Choosing N-representability conditions beyond P, Q and G: 6 electrons in 6 orbitals of ethynol with its C1–C2 bond stretched to 2.05 Å

Ethynol (C₂H₂O, SMILES C#CO, with its heavy atoms numbered from the left), with its C1–C2 bond stretched from 1.20 to 2.05 Å. It lies in the xy plane. We keep 6 electrons in 6 atom-centred combinations of RHF/cc-pVDZ orbitals, and freeze the other 16. They are 1 = sp(C1→C2), 2 = sp(C2→C1), 3 = p(C1), 4 = p(C2), 5 = pz(C1), 6 = pz(C2).

H = Σ h_pq E_pq + ½ Σ (pq|rs)(E_pq E_rs − δ_qr E_ps), where E_pq = a_p†a_q + b_p†b_q, and a and b annihilate up and down electrons. Our bounds are for this finite model, defined by these rounded integrals, with h_pq = h_qp, (pq|rs) = (qp|rs) = (rs|pq) and all others zero. All energies are in millihartree.
h11 = −2484, h22 = −2577, h33 = −2140, h44 = −2139, h55 = −2101, h66 = −2056, h12 = −158, h13 = 21, h14 = −1, h23 = 8, h24 = −3, h34 = −15, h56 = −28
(11|11) = 723, (11|22) = 381, (11|33) = 560, (11|44) = 300, (11|55) = 540, (11|66) = 291, (22|22) = 694, (22|33) = 294, (22|44) = 557, (22|55) = 288, (22|66) = 558, (33|33) = 585, (33|44) = 246, (33|55) = 511, (33|66) = 234, (44|44) = 567, (44|55) = 237, (44|66) = 514, (55|55) = 553, (55|66) = 231, (66|66) = 583
(12|12) = 8, (13|13) = 53, (14|14) = 2, (15|15) = 49, (16|16) = 1, (23|23) = 1, (24|24) = 91, (25|25) = 1, (26|26) = 89, (34|34) = 3, (35|35) = 29, (46|46) = 27, (56|56) = 2
(11|12) = −23, (11|13) = −4, (11|14) = 1, (11|23) = 1, (11|24) = −1, (11|34) = −11, (11|56) = −1, (22|12) = −10, (22|13) = −5, (22|14) = 1, (22|24) = −2, (22|34) = −8, (22|56) = −4, (33|12) = −21, (33|13) = −6, (33|14) = −1, (33|23) = 1, (33|24) = −4, (33|34) = −16, (33|56) = −4, (44|12) = −8, (44|13) = −3, (44|14) = 1, (44|24) = 1, (44|34) = −10, (44|56) = −8, (55|12) = −19, (55|13) = −2, (55|23) = 1, (55|24) = −2, (55|34) = −13, (55|56) = −4, (66|12) = −10, (66|13) = −3, (66|14) = 1, (66|34) = −10, (66|56) = −11
(12|34) = 4, (12|56) = 2, (13|14) = 3, (13|24) = 12, (13|34) = −1, (14|23) = 1, (14|24) = 4, (15|16) = 3, (15|26) = 11, (15|35) = −1, (16|25) = 1, (16|26) = 2, (25|26) = 3, (26|35) = −1, (26|46) = 1, (34|56) = 2, (35|45) = −1, (35|46) = 1, (36|46) = −1

How cheaply can we bound the energy E of the lowest singlet to within 1.5? The variational 2-RDM (two-electron reduced density matrix) lower bound, or bootstrap, is a semidefinite program. Its unknowns are the one- and two-body moments (expectation values), and it minimizes ⟨H⟩ under conditions that the true state meets. The moments that it finds, the minimizer, need not be those of any state. They can be taken real, and averaged over spin rotations and the changes of orbitals' signs that leave H unchanged. We start with the sum rules ⟨N⟩ = 6, ⟨E_pq N⟩ = 6⟨E_pq⟩ and ⟨S²⟩ = 0, and with ⟨O†O⟩ ≥ 0 for every O that removes two electrons (the P condition), adds two (Q) or moves one (G). At each step we try further conditions, going on to larger ones, up to a limit, if none gains much. We shortlist them by their results, and from that list keep the cheapest that meets the target, or else the cheapest that gains at least half as much as the best.

For orbital 1, say, α1 = a1†a1, β1 = b1†b1, α1′ = 1 − α1, n1 = E11, q1 = n1 − 1, S1 is its spin, and s1 projects on single occupation. A configuration lists the number of electrons in each orbital. The upper bound comes from a trial state, here the lowest singlet eigenvector, at −8415.78. Its main configurations, with their weights rounded down, are 111111 47.4%, 021111 14.6%, 201111 7.0%, 021120 5.8%, 111120 5.0%, 022011 3.4%. Numbers are computed in floating point unless they are called proved. Proved bounds are rounded outwards. Unproved energies and gains can be off by 1 in their last digit, as we round them so that they add up. Working uses the printed numbers, an expectation value given without working uses the unrounded moments, and a 0 may be a small number rounded.

Step 1. P, Q and G give −8431.76, which leaves a gap of 15.98. We show a few of the moments, rounded, in units of 10⁻³. We mostly pick ones that differ a lot from the trial state's, or that a test below depends on.
moment | meaning | trial state | minimizer
q6 | excess electrons in pz(C2) | −132 | −181
q1q2 | excess electrons in sp(C1→C2) times excess electrons in sp(C2→C1) | −358 | −371
q5q6 | excess electrons in pz(C1) times excess electrons in pz(C2) | −186 | −241
S5·S6 | spin correlation of pz(C1) and pz(C2) | −511 | −463
E42² | a pair from sp(C2→C1) to p(C2) | −16 | −35
E51² | a pair from sp(C1→C2) to pz(C1) | −25 | −56
E62² | a pair from sp(C2→C1) to pz(C2) | −17 | −46
Against the trial state, the minimizer changes the terms of H that move no electrons by −12.1. Among the others, it saves most on moving a pair from sp(C2→C1) to pz(C2) (−2.5), then a pair from sp(C2→C1) to p(C2) (−1.8), then a pair from sp(C1→C2) to pz(C1) (−1.5).

Erdahl's T1 condition is ⟨O†O + OO†⟩ ≥ 0 for any sum O of products of three annihilators. The three-body terms cancel. T2 is like T1, but for products of a creator followed by two annihilators. The negative eigenvalues of the whole T1 matrix, over spin orbitals, add up to −523 in those units, with most weight on products of the orbitals 126 (6%), 556 (6%), 356 (6%) and 123 (6%). Those of T2 add up to −2374, led by 5†12 (3%), 3†56 (2%), 6†34 (2%) and 4†56 (2%).

To find the numbered tests, we scan thousands of simple inequalities at the minimizer, and pick a few that it breaks, favouring short ones with a large estimated gain. For contrast, we sometimes add one that it meets.

(1) X = −q5 − q6, or 2 less the electrons in pz(C1) and pz(C2), takes integer values, so X² ≥ X.
⟨X⟩ = ⟨−q5 − q6⟩ = −158 − (−181) = 23
⟨X²⟩ = ⟨2 − s5 − s6 + 2 q5q6⟩ = 2000 − 761 − 757 + 2(−241) = 0
⟨½X(X − 1)⟩ = ½(0) − ½(23) = −11.5, which is impossible. The trial state gives 4.7.

(2) W = 5 S1·S2 − 3 S2·S6 vanishes unless sp(C2→C1) has an unpaired electron. If only orbital 1 has one too, W ≥ −15/4, and if only 6 has, W ≥ −¾. If both have, W is ½ in the quartet and −4 or 3 in the doublets. So W ≥ −4 s2.
⟨4 s2 + 5 S1·S2 − 3 S2·S6⟩ = 4(628) + 5(−443) − 3(93) = 18, so it holds. The trial state gives 127.

(3) This tests the amplitude for moving a pair from sp(C1→C2) to pz(C1) with the T1 operators u = a1b1a2, v = a2a3b3 and w = a2a5b5, writing (u,v) for ⟨u†v + vu†⟩.
(u,u) = ⟨α1β1α2 + α1′β1′α2′⟩ = ⟨½ − ½ s1 + ½ q1q2⟩ = 500 − ½(628) + ½(−371) = 0.5
(v,v) = ⟨α2α3β3 + α2′α3′β3′⟩ = ⟨½ − ½ s3 + ½ q2q3⟩ = 500 − ½(801) + ½(44) = 121.5
(w,w) = ⟨α2α5β5 + α2′α5′β5′⟩ = ⟨½ − ½ s5 + ½ q2q5⟩ = 500 − ½(761) + ½(96) = 167.5
(u,v) = ⟨a3†b3†b1a1⟩ = ⟨½ E31²⟩ = ½(−40) = −20
(u,w) = ⟨a5†b5†b1a1⟩ = ⟨½ E51²⟩ = ½(−56) = −28
(v,w) = ⟨a5†b5†b3a3⟩ = ⟨½ E53²⟩ = ½(−37) = −18.5
For O = 6u + v + w, (O,O) = 36(0.5) + 121.5 + 167.5 + 12(−20) + 12(−28) + 2(−18.5) = −306, which is impossible. The trial state gives 102.

T2′ extends T2 by letting each of its two squares add its own single annihilators, on any of the same orbitals, to O. Braces limit O to some orbitals. Three sets in braces give the orbitals for each of O's three factors. Doublet or quartet limits O to that spin. We can ask that a few orbitals have a positive reduced density matrix, with only the electron numbers and spins that the other orbitals can complete. Its higher moments are new unknowns, shared with any other condition on those orbitals.
A condition's cost is its number of Lagrange multipliers: one for an equation or inequality, and r(r + 1)/2 for each spin block with r rows, which makes 2034 for P, Q and G. Its least eigenvalue is that of its matrix at the current minimizer, in the moments' units, with a row for each distinct product of operators. Its gain is the rise in the bound when we add it and solve again. A density matrix has a row for each allowed state. Higher moments are chosen to make the least eigenvalue as large as possible, even where kept conditions share them.
To search for good orbitals for a type of condition, we estimate the gains of many choices, solve with up to three of the most promising, and list the best. Other candidates may just take the orbitals of a numbered test. In all we solve with 27 conditions, and list 12. From a long list like this one we also drop some at random, but never the best of all.
condition | cost | least eigenvalue | gain
(2) alone | 1 | – | 0.00
(3) with any coefficients | 6 | −8.1 | 1.41
density matrix of {5,6} | 15 | −1.4 | 0.14
(1) for every choice of orbitals | 15 | – | 0.14
T1 on {2}{1,3,5}{1,3,5} | 51 | −8.2 | 1.47
T2′ on {5,6} | 81 | 0 | 0.00
T2′ on {5,6}†{1}{1,2} | 108 | −9.2 | 0.38
T2 on {1,5,6}†{1}{1,2,6} | 141 | −13 | 0.62
T1 on {1,5}{2,6}{1,2,5,6} | 146 | −12 | 1.20
T1 on {1,2,3,5} | 220 | −8.7 | 1.69
quartet T2 on {3,4,5,6} | 300 | −16 | 0.21
density matrices of {1,2,4}, {1,2,5} and {1,2,6} | 315 | −0.92 | 2.61
We keep (3) with any coefficients, and the gap falls to 14.57.

Step 2.
moment | meaning | trial state | minimizer
q6 | excess electrons in pz(C2) | −132 | −186
s6 | pz(C2) singly occupied | 807 | 753
q5q6 | excess electrons in pz(C1) times excess electrons in pz(C2) | −186 | −241
E62² | a pair from sp(C2→C1) to pz(C2) | −17 | −42
E61E52 | electrons from sp(C1→C2) to pz(C2) and from sp(C2→C1) to pz(C1) | 58 | 105

The negative eigenvalues of T1 add up to −449, led by 556 (6%), 126 (6%), 125 (6%) and 344 (6%). Those of T2 add up to −1981, led by 5†34 (3%), 3†56 (3%), 6†34 (3%) and 4†56 (3%).

(4) This tests the amplitude for moving two electrons from sp(C1→C2) and sp(C2→C1) to pz(C1) and pz(C2) with the T1 operators u = a5b5a6, v = a1a2b5 and w = a3b3a6.
(u,u) = ⟨α5β5α6 + α5′β5′α6′⟩ = ⟨½ − ½ s5 + ½ q5q6⟩ = 500 − ½(758) + ½(−241) = 0.5
(v,v) = ⟨α1α2β5 + α1′α2′β5′⟩ = ⟨¼ + ¼ q1q2 + ¼ q1q5 + ¼ q2q5 + ⅓ S1·S2 − ⅓ S1·S5 − ⅓ S2·S5⟩ = 250 + ¼(−360) + ¼(−94) + ¼(87) + ⅓(−446) − ⅓(91) − ⅓(−105) = 14.25
(w,w) = ⟨α3β3α6 + α3′β3′α6′⟩ = ⟨½ − ½ s3 + ½ q3q6⟩ = 500 − ½(796) + ½(90) = 147
(u,v) = ⟨−a5†a6†a2a1⟩ = ⟨−⅙ E51E62 + ⅙ E61E52⟩ = −⅙(43) + ⅙(105) ≈ 10.3
(u,w) = ⟨a5†b5†b3a3⟩ = ⟨½ E53²⟩ = ½(−49) = −24.5
(v,w) = 0
For O = 6u − 3v + w, (O,O) = 36(0.5) + 9(14.25) + 147 − 36(10.3) + 12(−24.5) − 6(0) ≈ −372, which is impossible. The trial state gives 171.

(5) The spin of sp(C2→C1) can couple to sp(C1→C2) only while that holds one electron, and S1·S2 is −¾ in a singlet and ¼ in a triplet. So S1·S2 ≥ −¾ s1.
⟨¾ s1 + S1·S2⟩ = ¾(625) + (−446) = 22.75, so it holds. The trial state gives 51.

We solve with 27 conditions, and list 12.
condition | cost | least eigenvalue | gain
(4) with any coefficients | 6 | −8.2 | 0.27
T2′ on {1,2} | 81 | 1.9 | 0.00
T2′ on {5,6}†{4}{3,4} | 108 | −4.2 | 0.06
T1 on {2,6}{3,5}{1,3,5} | 157 | −9.3 | 0.40
quartet T1 | 210 | −5.5 | 0.91
T1 on {5}{2,3,6}{1,2,4,5} | 246 | −9.0 | 0.93
density matrices of {1,2,4}, {1,2,5} and {1,2,6} | 315 | −0.75 | 1.25
T2′ on {1,2,4} | 606 | −6.3 | 0.27
T2′ on {5,6}†{3,4,6}{3,4,5,6} | 819 | −15 | 0.56
density matrix of {1,2,4,6} | 860 | −0.36 | 5.86
T1 on {1,2,3,4,5} | 875 | −16 | 2.08
all of T1 | 2695 | −24 | 5.27
We keep the density matrix of {1,2,4,6}, and the gap falls to 8.71.

Step 3. The unit is now 10⁻⁴.
moment | meaning | trial state | minimizer
q3q4 | excess electrons in p(C1) times excess electrons in p(C2) | −1674 | −2025
S3·S6 | spin correlation of p(C1) and pz(C2) | −2177 | −1635
S4·S5 | spin correlation of p(C2) and pz(C1) | −2182 | −1668
E65 | an electron from pz(C1) to pz(C2) | 6202 | 6524
E64² | a pair from p(C2) to pz(C2) | −124 | −425

The negative eigenvalues of T1 add up to −2817, led by 344 (7%), 566 (7%), 556 (7%) and 334 (7%). Those of T2 add up to −13413, led by 4†56 (3%), 6†34 (3%), 5†34 (3%) and 3†56 (3%).

(6) This tests the amplitude for moving two electrons from sp(C1→C2) and sp(C2→C1) to p(C1) and p(C2) with the T1 operators u = a3a4b4, v = a1a2b4 and w = a3a6b6.
(u,u) = ⟨α3α4β4 + α3′α4′β4′⟩ = ⟨½ − ½ s4 + ½ q3q4⟩ = 5
(v,v) = ⟨α1α2β4 + α1′α2′β4′⟩ = ⟨¼ + ¼ q1q2 + ¼ q1q4 + ¼ q2q4 + ⅓ S1·S2 − ⅓ S1·S4 − ⅓ S2·S4⟩ = 225
(w,w) = ⟨α3α6β6 + α3′α6′β6′⟩ = ⟨½ − ½ s6 + ½ q3q6⟩ = 1686
(u,v) = ⟨a3†a4†a2a1⟩ = ⟨⅙ E31E42 − ⅙ E41E32⟩ = −73
(u,w) = ⟨a6†b6†b4a4⟩ = ⟨½ E64²⟩ = −212
(v,w) = 0
For O = 11u + 3v + w, (O,O) = 121(5) + 9(225) + 1686 + 66(−73) + 22(−212) + 6(0) = −5166, which is impossible. The trial state gives 2659.

We solve with 11 conditions, and list 6.
condition | cost | least eigenvalue | gain
(6) with any coefficients | 6 | −41 | 0.15
T1 on {1,3}{4,6}{2,4,6} | 157 | −50 | 0.20
T2′ on {3,4,5} | 606 | −81 | 0.23
quartet T2 on {1,2,3,4,5} | 1275 | −97 | 0.31
T2′ on {3,4,5}†{3,4,6}{3,4,5,6} | 1602 | −229 | 0.69
all of T1 | 2695 | −225 | 2.72
We keep all of T1, and the gap falls to 5.99.

Step 4.
moment | meaning | trial state | minimizer
q3 | excess electrons in p(C1) | −2 | 101
q4 | excess electrons in p(C2) | 6 | −81
q6 | excess electrons in pz(C2) | −1315 | −1508
E43 | an electron from p(C1) to p(C2) | 6434 | 6484
E43E65 | electrons from p(C1) to p(C2) and from pz(C1) to pz(C2) | 2900 | 1713
Against the trial state, the minimizer changes the terms of H that move no electrons by −2.9. Among the others, it saves most on moving an electron from p(C1) to p(C2) (−0.7), then two electrons from p(C1) and pz(C1) to p(C2) and pz(C2) (−0.5), then an electron from pz(C1) to pz(C2) (−0.4).

The negative eigenvalues of T2 add up to −2296, led by 4†34 (5%), 4†35 (4%), 3†46 (4%) and 3†45 (4%).

We solve with 16 conditions, and list 9.
condition | cost | least eigenvalue | gain
T2′ on {1,2,3} | 606 | 11 | 0.00
quartet T2 on {1,2,3,4,5} | 1275 | −4.1 | 0.01
T2′ on {3,4,5}†{3,4,6}{3,4,5,6} | 1602 | −7.0 | 0.01
T2′ on {3,4,5,6}†{5,6}{3,4,5,6} | 1806 | −30 | 0.04
T2′ on {2,4,5,6} | 2928 | −48 | 0.09
quartet T2 | 4095 | −58 | 0.63
T2′ on {1,3,4,5,6} | 10455 | −134 | 0.57
T2′ on {1,2,3,4,6}†{2,4,5,6}{1,2,3,4,5,6} | 17363 | −118 | 1.71
all of T2′ | 30201 | −169 | 2.21
The last addition has cut the gain of quartet T2 on {1,2,3,4,5} from 0.31 to 0.01. We keep T2′ on {1,2,3,4,6}†{2,4,5,6}{1,2,3,4,5,6}, and the gap falls to 4.28.

We stop here, as the conditions have grown too costly.

These four additions cost 20924, and fall short of the target. Leaving out each addition in turn would lose 0.00, 0.48, 0.30 and 1.71. For comparison, P, Q and G would leave 9.30 with all of T1 at a cost of 2695, or 4.00 with all of T2′ at a cost of 30201.

For the conditions that we kept, the Lagrange multipliers write H as a constant plus terms with nonnegative expectation values (a sum-of-squares certificate, too long to print). Rounding them and the trial state, checking in exact arithmetic and rounding the result outwards proves −8420.06 ≤ E ≤ −8415.77.
Evaluating the certificate in the trial state shows where the remaining gap is, rounded so as to add up: 0.35 in P, 0.22 in Q, 1.71 in G, 0.16 in the density matrix of {1,2,4,6}, 0.30 in all of T1 and 1.54 in T2′ on {1,2,3,4,6}†{2,4,5,6}{1,2,3,4,5,6}. The other condition has under 0.01.